Onsager's bound for 35 line charges in a round harmonic trap

35 classical line charges (or point vortices) move in a plane: 20 of kind A (charge q = 1) and 15 of kind B (charge q = 8). A pair at distance r has the energy −qq′ ln r, and the trap gives each particle qρ²/2, where ρ is its distance from the centre. Enclose the lowest energy E₀.

Bounds are rounded outwards (lower ones down, upper ones up). Gaps come from the printed bounds.

Onsager's idea is to smear each charge over a disc of radius a. By Newton's theorem that can only lower the repulsions, and it adds the self-energy q²(1/8 − ½ ln a). The result is a charged fluid, whose energy is convex in its density, so it can't lie below the fluid's equilibrium.

The fluid. A layer that encloses the charge y balances at ρ² = y, and adds (y/2)(1 − ln y) per unit charge, whose integral is y²(3/8 − ¼ ln y). Here y runs from 0 to 140, so ρ runs from 0 to 11.8322 and the energy is −16864.048.

Smearing also raises a particle's trap energy by (1/4)qa². The two costs are least at a² = q, when the disc has the fluid's density, and then total q²(3/8 − ½ ln a). The table uses the unrounded a.
kind | a | cost each | cost in all
A | 1 | 0.375 | 7.500
B | 2.8284 | −9.27106 | −139.066
Subtracting (−131.566) gives E₀ ≥ −16732.49.

The best of 300 numerical descents gives −16732.49 ≤ E₀ ≤ −16731.22. Its particles lie at these ρ:
kind | fluid | crystal | 2a | median distance to the nearest particle of any kind
A | 0.00–11.83 | 3 at 0.93–1.20, 5 at 6.34–6.47, 1 at 8.95, 11 at 10.99–11.12 | 2.00 | 3.58
B | 0.00–11.83 | 5 at 4.31–4.74, 10 at 9.21–9.29 | 5.66 | 3.58

Overlapping discs account for 11.5% of the gap (uncertified, from unrounded values): 4 AA pairs within 2.00, the closest at 1.64 (0.3%); 39 AB pairs within 3.83, the closest at 3.54 (2.0%) and 22 BB pairs within 5.66, the closest at 5.19 (9.2%). The rest is the smeared crystal's energy above the fluid's. Relative to Σq² = 980, the gap is 0.13%. Other shapes, each at its best size, do no better:
smearing | lower bound | gap
hollow rings | −16779.9 | 5.0%
Gaussian clouds | −16751.4 | 2.1%
discs of one radius, 2.646 | −16754.8 | 2.4%